Band minimum with Rashba spin–orbit coupling and a Zeeman term, in a centred rectangular lattice with plane group c2mm

A spin-½ particle in the infinite plane has H = p² + 1.5 p₁σy − 1.5 p₂σx + σz + V, where p₁ and p₂ are the components of −i∇ along ∇x and across it (on the side of ∇y), and

V = −C₁
C₁ = cos x cos y

The coordinates are the phases bᵢ·r of the conventional cell's reciprocal basis, so ∇² = ∂x² + 2∂y², with energies in units of ħ²b₁²/2m. Reciprocal vectors G = (h, j) have integer entries with h + j even, and |G|² = h² + 2j². Bound its least energy E₁ over all Bloch vectors.

Bounds are rounded outwards (lower ones down, upper ones up), and squared distances are rounded up. Percentages come from the printed numbers.

Term by term, V ≥ v = −(1×1) = −1. First bound E₀, the least energy of p² + V, whose eigenfunction is positive and so fully symmetric.

function | t = p² | mean square
f₁ = 1 | 0 | 1
f₂ = cos x cos y | 3 | 1/4
f₃ = cos 2x | 4 | 1/2
f₄ = cos 2y | 8 | 1/2
f₅ = cos 2x cos 2y | 12 | 1/4

C₁f₁ = f₂
Vf₁ = −f₂
C₁f₂ = (1/4) f₁ + (1/4) f₃ + (1/4) f₄ + (1/4) f₅
Vf₂ = −0.25 f₁ − 0.25 f₃ − 0.25 f₄ − 0.25 f₅

Orthogonal to f₁ and f₂, p² + V ≥ t + v ≥ 4 − 1 = 3. So E = −0.083 is a lower bound if the Schur complement of p² + V − E on f₁ and f₂ is nonnegative. Each other function lowers that by at most the product of its couplings over t + v − E, which leaves [[a, b], [b, c]], with
a = 0.083
c = 0.77075 − 0.03125/3.083 − 0.03125/7.083 − 0.015625/11.083 ≥ 0.7547
b = −0.25
As a > 0 and ac ≥ b², E₀ ≥ −0.083. From above, f₁ + u f₂ has energy (−0.5 u + 0.75 u²)/(1 + 0.25 u²), and u = 0.32 gives E₀ ≤ −0.081. More functions give −0.083 ≤ E₀ ≤ −0.082.

Without V the least energy is min [p² − √(2.25 p² + 1)] = −145/144, so E₁ ≥ −2.01. Multiplying the minimizing spinor plane wave by that eigenfunction gives E₁ ≤ E₀ − 145/144 ≤ −1.08. Completing squares, H = (p₁ + 0.75σy)² + (p₂ − 0.75σx)² − 1.125 + 1σz + V. A gauge field, even a matrix one, can't bring the kinetic energy below that of the spinor's modulus, so this diamagnetic inequality gives E₁ ≥ E₀ − 1.125 − 1 ≥ −2.21. Or give a share s of p² to the spin terms and the rest to V, and add the two parts' least energies. These rows include the best of s = 0.1, 0.2, …, 0.9:

s | spin part ≥ | lattice part ≥ | E₁ ≥
0.5 | −1.35 | −0.17 | −1.52
0.7 | −1.12 | −0.26 | −1.38
0.9 | −1.03 | −0.51 | −1.54

V's symmetries, with the spin turned to match and time reversed for each reflection, leave 1/4 of the zone, a quadrilateral with corners Γ = (0, 0), (1, 0), (1, 1/4) and (0, 3/4). Keep 86 spinor waves, and use H ≥ p² − 1.5 |p| − 2 on the rest, with |p| ≥ |G| − max |k|, in a Schur complement at energy 1.2, to get a lower matrix. Cut the domain into cells, and let μ be the lower matrix's least eigenvalue at k, which is at most the lowest band there. For any point c, μ − |k − c|² is concave in k, so its least value at the corners bounds the whole cell. With rounded entries, eight triangles give E₁ ≥ −1.34:

corners | μ there | c | squared distance to c | least difference
Γ, (1/2, 0), (1/2, 1/8) | −1.15, −1.15, −1.15 | (0.25, 0.06) | 0.07, 0.07, 0.08 | −1.23
Γ, (1/2, 1/8), (1/4, 1/4) | −1.15, −1.15, −1.16 | (0.24, 0.08) | 0.08, 0.08, 0.06 | −1.23
Γ, (1/2, 1/2), (0, 3/8) | −1.15, −1.14, −1.16 | (0.25, 0.25) | 0.19, 0.19, 0.10 | −1.34
(0, 3/8), (1/2, 1/2), (0, 3/4) | −1.16, −1.14, −1.09 | (0.19, 0.52) | 0.08, 0.10, 0.15 | −1.24
(1/4, 1/4), (1/2, 1/8), (1/2, 1/2) | −1.16, −1.15, −1.14 | (0.47, 0.31) | 0.06, 0.07, 0.08 | −1.22
(1/2, 0), (1, 0), (1/2, 1/8) | −1.15, −1.06, −1.15 | (0.66, 0.06) | 0.04, 0.13, 0.04 | −1.19
(1/2, 1/8), (1, 0), (1, 1/4) | −1.15, −1.06, −1.09 | (0.71, 0.16) | 0.05, 0.14, 0.11 | −1.20
(1/2, 1/8), (1, 1/4), (1/2, 1/2) | −1.15, −1.09, −1.14 | (0.63, 0.31) | 0.09, 0.15, 0.09 | −1.24

Ritz's value at about (0, 0.319), found by the bisection below, gives E₁ ≤ −1.157379. The slack is the distance to the best upper bound, as a share of E₀ − E₁ ≈ 1.08. Now bisect the worst cell repeatedly, each half keeping its parent's bound if that is better. Here the corner values and distances aren't rounded.

method | E₁ ≥ | slack | time
diamagnetic | −2.21 | 97% | –
sharing, s = 0.7 | −1.38 | 21% | –
two triangles | −1.53 | 35% | 10 ms
eight triangles | −1.33 | 16% | 72 ms
30 triangles | −1.183 | 2.4% | 0.3 s
120 triangles | −1.1586 | 0.11% | 0.9 s
500 triangles | −1.157380 | 9.3×10⁻⁵% | 3.9 s

So −1.157380 ≤ E₁ ≤ −1.157379. At Γ the band is at least −1.145, so the minimum isn't there. The spin terms gain between 1.06 and 1.07 times what they do without V. At other couplings:

spin–orbit terms times | E₀ − E₁ | without V | a near-best k
0.5 | [1.01, 1.02] | 1.00 | (0, 0)
1 | [1.07, 1.08] | 1.01 | (0, 0.32)
1.5 | [1.71, 1.72] | 1.46 | (1.00, 0.09)